H in a harmonic well and in an electric field of 0.006, m = 1: bounding the mean square radius from both sides by a moment bootstrap

An electron moves at distance r from a nucleus of charge 1 fixed at the origin. A harmonic trap centred on the origin has frequency 0.05 along z and 0 across. An electric field of 0.006 is parallel to z. E is the lowest level with angular momentum 1 about the z axis. In atomic units
  H = −∇²/2 + V, with V = −1/r + 3z/500 + z²/800.
Take it as known from a trial state that E ≤ −0.120161. The trial state's other means are not bounds, however. The task is to bound the mean square radius in the exact state, without a basis set.

The configurations are |z| ≤ r. The lowest state is unique and has no nodes beyond those that its symmetry forces, so it is χ times a function of r and z, where χ = x + iy. As ∇²χ = 0, ∇²(χf) = χΔf, where Δf = ∇²f + 2∇χ·∇f/χ. Then
  |∇r|² = 1, |∇z|² = 1, ∇r·∇z = z/r, Δr = 4/r, Δz = 0.
The quantity to bound is the mean of O = r². In the trial state, which comes from a large variational calculation, this mean is about 28.2 (computed).

Let ψ be the lowest state, ⟨X⟩ the mean of X with weight |ψ|², and g = ∇ ln(ψ/χ). For any function f, ⟨f(H − E)⟩ = 0, which after integrating by parts reads
  ⟨f|g|²/2 + f(V − E) − Δf/4⟩ = 0.
For any vector field Y, integrating by parts gives
  ⟨Y·g + div Y/2⟩ = 0,
where div includes the weight |χ|², so that div(h∇v) = ∇h·∇v + hΔv. Here Y and ∇f must stay bounded near the charges, have no jumps, and grow at most like a power, so that no boundary term is left. The bootstrap keeps a few of these identities, forgets that they come from a wave function, and allows any probability distribution of the configuration and of g that satisfies them. The bound is the most extreme mean of any allowed distribution. An identity that this distribution already satisfies can't improve it alone. One that it violates may not either, if other distributions tie with it. To prove a bound, add the identities with multipliers, so that f and Y become sums, and κ multiplies the virial theorem, ⟨|g|²/2 − V′/2⟩ = 0, where V′ is the derivative of V with respect to a dilation, which multiplies each term by its degree in length. Completing the square in g gives
  ⟨f(V − E) − κV′/2 − Δf/4 + div Y/2 − |Y|²/(2(f + κ))⟩ ≤ 0, provided that f ≥ 0 and f + κ ≥ 0.
As f ≥ 0, this stays true with E raised to −0.120161. Call the function in these brackets U. Then if O + U ≥ C everywhere, ⟨O⟩ ≥ C, and if O − U ≤ C everywhere, ⟨O⟩ ≤ C. “Proved” means that this was verified rigorously for all configurations by Bernstein subdivision. Proved bounds are rounded outwards. Limits are for ε → 0⁺, and a vanishing probability can still add to a mean that is large there. The distributions are rounded, so they meet even the kept identities only to within about 3% of their terms.

Each round scans a list of 26 simple identities for single additions, taking each f with its matching Y. It also looks for groups, by adding all the identities up to some degree and, if they gain, dropping the least useful in turn. It sets aside additions that gain too little, are numerically doubtful, or would bring more than 6 new identities or 14 in all. Of the rest it keeps the one with the largest estimate of ln(old gap/new gap)/(n + 1), even if another has a better bound. Here n is the number of identities added, and the gap is to the trial state's mean of O. Any other additions shown are picked afterwards, and only if their bounds are worse and don't nearly tie. The tests on the distributions also come afterwards, and play no part in the choice.

First the lower bound. Start with (1) and (2):
  (1) f = 1: ⟨|g|²⟩/2 − ⟨1/r⟩ + 3⟨z⟩/500 + ⟨z²⟩/800 − E = 0.
  (2) Y = ∇r: ⟨∇r·g⟩ + 2⟨1/r⟩ = 0.
With f = 150 and Y = 100∇r, ⟨O⟩ ≥ 9.2 is proved.
The allowed distribution with the smallest ⟨O⟩ is about this one (computed), which no wave function has:
  probability 1 at r = 3.05, z = −2.4 (at 142° to +z), with g = −0.667∇r

Round 1. Some of the candidate identities, tested on this distribution with E = −0.120161:
  (3) Y = ∇z: ⟨∇z·g⟩ = 0.
    Here the left side is 0.525.
  (4) f = r: ⟨r|g|²⟩/2 − ⟨1/r⟩ − 1 + 3⟨rz⟩/500 + ⟨rz²⟩/800 − E⟨r⟩ = 0.
    Here the left side is 0.68 − 0.33 − 1.00 − 0.04 + 0.02 + 0.37 ≈ −0.30.
  (5) The virial theorem, from ⟨[H, G]⟩ = 0 for the generator G of dilations: ⟨|g|²⟩/2 − ⟨1/r⟩/2 − 3⟨z⟩/1000 − ⟨z²⟩/800 = 0.
    Here the left side is 0.222 − 0.164 + 0.007 − 0.007 ≈ 0.058.
  (6) f = rz: ⟨rz|g|²⟩/2 − 3⟨z/r⟩/2 − ⟨z⟩ + 3⟨rz²⟩/500 + ⟨rz³⟩/800 − E⟨rz⟩ = 0.
    Here the left side is −1.63 + 1.18 + 2.40 + 0.11 − 0.05 − 0.88 ≈ 1.13.
  (7) Y = rz∇r: ⟨rz∇r·g⟩ + 3⟨z⟩ = 0.
    Here the left side is 4.88 − 7.20 ≈ −2.32.
  (8) Y = r∇r: ⟨r∇r·g⟩ + 5/2 = 0.
    Here the left side is −2.03 + 2.50 ≈ 0.47.
Adding identities to those kept so far would give (computed):
  (3): ⟨O⟩ ≥ 11.0
  (6) and (7): no gain (meaning under about 1% of what is left to gain)
  (3), (4), (5) and (8): ⟨O⟩ ≥ 23.2
  (5): ⟨O⟩ ≥ 13.8
  (4) and (8): ⟨O⟩ ≥ 14.6
Keep (3), (4), (5) and (8). Leaving one of them out would give, for example (computed):
  (3), (4) and (5) alone: ⟨O⟩ ≥ 14.9
  (3), (4) and (8) alone: ⟨O⟩ ≥ 17.0
With f = 307 + 3r, Y = (230 + 20r)∇r + 9∇z and κ = 300, ⟨O⟩ ≥ 23 is proved.

Round 2. Some of the candidate identities:
  (9) f = r²: ⟨r²|g|²⟩/2 − 5/2 − ⟨r⟩ + 3⟨r²z⟩/500 + ⟨r²z²⟩/800 − E⟨r²⟩ = 0.
  (10) Y = r²∇r: ⟨r²∇r·g⟩ + 3⟨r⟩ = 0.
  (11) Y = z²∇z: ⟨z²∇z·g⟩ + ⟨z⟩ = 0.
  (12) Y = z∇z: ⟨z∇z·g⟩ + 1/2 = 0.
Adding identities to those kept so far would give (computed):
  (9) and (10): ⟨O⟩ ≥ 24.9
  (11): no gain
  (12): no gain
Keep (9) and (10). Leaving one of them out would give, for example (computed):
  (9) alone: no gain
With f = 458 − 28.6r + 2.5r², Y = (300 + 4r + 2r²)∇r + 11∇z and κ = 340, ⟨O⟩ ≥ 24.7 is proved.

Round 3. Some of the candidate identities:
  (13) Y = r∇z: ⟨r∇z·g⟩ + ⟨z/r⟩/2 = 0.
  (14) Y = rz∇z: ⟨rz∇z·g⟩ + ⟨r⟩/2 + ⟨z²/r⟩/2 = 0.
  (15) Y = z∇r: ⟨z∇r·g⟩ + 5⟨z/r⟩/2 = 0.
  (16) Y = r²∇z: ⟨r²∇z·g⟩ + ⟨z⟩ = 0.
Adding identities to those kept so far would give (computed):
  (13): ⟨O⟩ ≥ 25.1
  (14): no gain
  (6) and (7): ⟨O⟩ ≥ 25.1
  (15): ⟨O⟩ ≥ 25.1
  (16): ⟨O⟩ ≥ 25.1
  (13) and (14): ⟨O⟩ ≥ 26.6
Keep (13) and (14). With f = 2725.2 + 120.3r + 5.14r², Y = (1573 + 82r + 4r²)∇r + (28.2 + 34r + 8rz)∇z and κ = 600, ⟨O⟩ ≥ 26.59 is proved.

Round 4. Some of the candidate identities:
  (17) Y = z²∇r: ⟨z²∇r·g⟩ + 3⟨z²/r⟩ = 0.
Adding identities to those kept so far would give (computed):
  (11): no gain
  (7), (12) and (15): ⟨O⟩ ≥ 27.31
  (17): ⟨O⟩ ≥ 26.84
  (12): ⟨O⟩ ≥ 26.90
Keep (7), (12) and (15). Leaving one of them out would give, for example (computed):
  (12) and (15) alone: ⟨O⟩ ≥ 26.90
  (7) and (15) alone: ⟨O⟩ ≥ 26.66
With f = 5951.9 + 118.4r + 6.54r², Y = (3203 + 86r + 8z + 4.7r² − 1.1rz)∇r + (97 + 57.3r + 13z + 14rz)∇z and κ = 670, ⟨O⟩ ≥ 27.27 is proved.

Now the upper bound. Start with (1) and (2).
No bound is found with these alone, so the search first adds (9) and (10).
With f = 1 + 19.9r² and Y = (20 + 7r²)∇r, ⟨O⟩ ≤ 43.3 is proved.
The allowed distribution with the largest ⟨O⟩ is about this one (computed), which no wave function has:
  probability 1 at r = 5.3, z = −2.4 (at 117° to +z), with g = −0.387∇r
  probability 15ε² at r = 1/ε + 2, z = −2 (far away, at 90° to +z), with g = −0.352∇r

Round 1. Some of the candidate identities, tested on this distribution with E = −0.120161:
  (8) as above.
    Here the left side is −2.05 + 2.50 ≈ 0.45.
  (12) as above.
    Here the left side is −0.421 + 0.500 ≈ 0.079.
  (4) as above.
    Here the left side is 0.40 − 0.19 − 1.00 − 0.08 + 0.04 + 0.64 ≈ −0.19.
  (5) as above.
    Here the left side is 0.0749 − 0.0943 + 0.0072 − 0.0072 ≈ −0.0194.
  (13) as above.
    Here the left side is 0.929 − 0.226 ≈ 0.703.
Adding identities to those kept so far would give (computed):
  (8): ⟨O⟩ ≤ 40.4
  (4), (5), (8), (12) and (13): ⟨O⟩ ≤ 35.2
  (5): ⟨O⟩ ≤ 41.8
Keep (4), (5), (8), (12) and (13). Leaving one of them out would give, for example (computed):
  (4), (5), (8) and (12) alone: ⟨O⟩ ≤ 37.5
  (4), (8), (12) and (13) alone: ⟨O⟩ ≤ 36.9
With f = 720 − 230r + 34.35r², Y = (190 − 90r + 14r²)∇r + (6r + 5z)∇z and κ = −230, ⟨O⟩ ≤ 35.5 is proved.

Round 2. Some of the candidate identities:
  (18) f = z: ⟨z|g|²⟩/2 − ⟨z/r⟩ + 3⟨z²⟩/500 + ⟨z³⟩/800 − E⟨z⟩ = 0.
  (19) Y = r²z∇z: ⟨r²z∇z·g⟩ + ⟨r²⟩/2 + ⟨z²⟩ = 0.
Adding identities to those kept so far would give (computed):
  (3): ⟨O⟩ ≤ 34.1
  (15) and (18): ⟨O⟩ ≤ 34.0
  (19): ⟨O⟩ ≤ 31.3
  (15): ⟨O⟩ ≤ 34.5
  (7): ⟨O⟩ ≤ 34.6
Keep (19). With f = 970 − 90r + 21.8r², Y = (400 − 30r + 8r²)∇r + (14r + 6z + 0.46r²z)∇z and κ = −160, ⟨O⟩ ≤ 31.5 is proved.
The allowed distribution with the largest ⟨O⟩ is about this one (computed), which no wave function has:
  probability 0.61 at r = 4.74, z = 0.88 (at 79° to +z), with g = −0.501∇r − 0.092∇z
  probability 0.21 at r = 2, z = −2 (along −z), with g = −0.519∇r − 0.017∇z
  probability 0.18 at r = 9.7, z = −4.4 (at 117° to +z), with g = −0.433∇r + 0.041∇z

Round 3. Some of the candidate identities, tested on this distribution with E = −0.120161:
  (17) as above.
    Here the left side is −2.24 + 2.64 ≈ 0.40.
  (18) as above.
    Here the left side is −0.060 + 0.178 + 0.029 − 0.021 − 0.081 ≈ 0.045.
  (15) as above.
    Here the left side is 0.290 − 0.446 ≈ −0.156.
  (3) as above.
    Here the left side is 0.0353.
  (16) as above.
    Here the left side is 1.91 − 0.68 ≈ 1.23.
Adding identities to those kept so far would give (computed):
  (17): ⟨O⟩ ≤ 31.1
  (15) and (18): ⟨O⟩ ≤ 30.4
  (3): ⟨O⟩ ≤ 30.7
  (16): ⟨O⟩ ≤ 29.2
Keep (16). With f = 231 + 120r + 19.92r², Y = (226 + 70r + 8r²)∇r + (5r + 0.08z + 2.7r² + 0.8r²z)∇z and κ = 200, ⟨O⟩ ≤ 29.19 is proved.

Round 4. Adding identities to those kept so far would give (computed):
  (3): ⟨O⟩ ≤ 28.80
  (6) and (7): ⟨O⟩ ≤ 29.02
Keep (3). With f = 777.9 + 131r + 22.33r², Y = (522 + 78r + 9.34r²)∇r + (13 + 8.8r + 4.86z + 3r² + 0.95r²z)∇z and κ = 270, ⟨O⟩ ≤ 28.82 is proved.

Together, 27.27 ≤ ⟨O⟩ ≤ 28.82.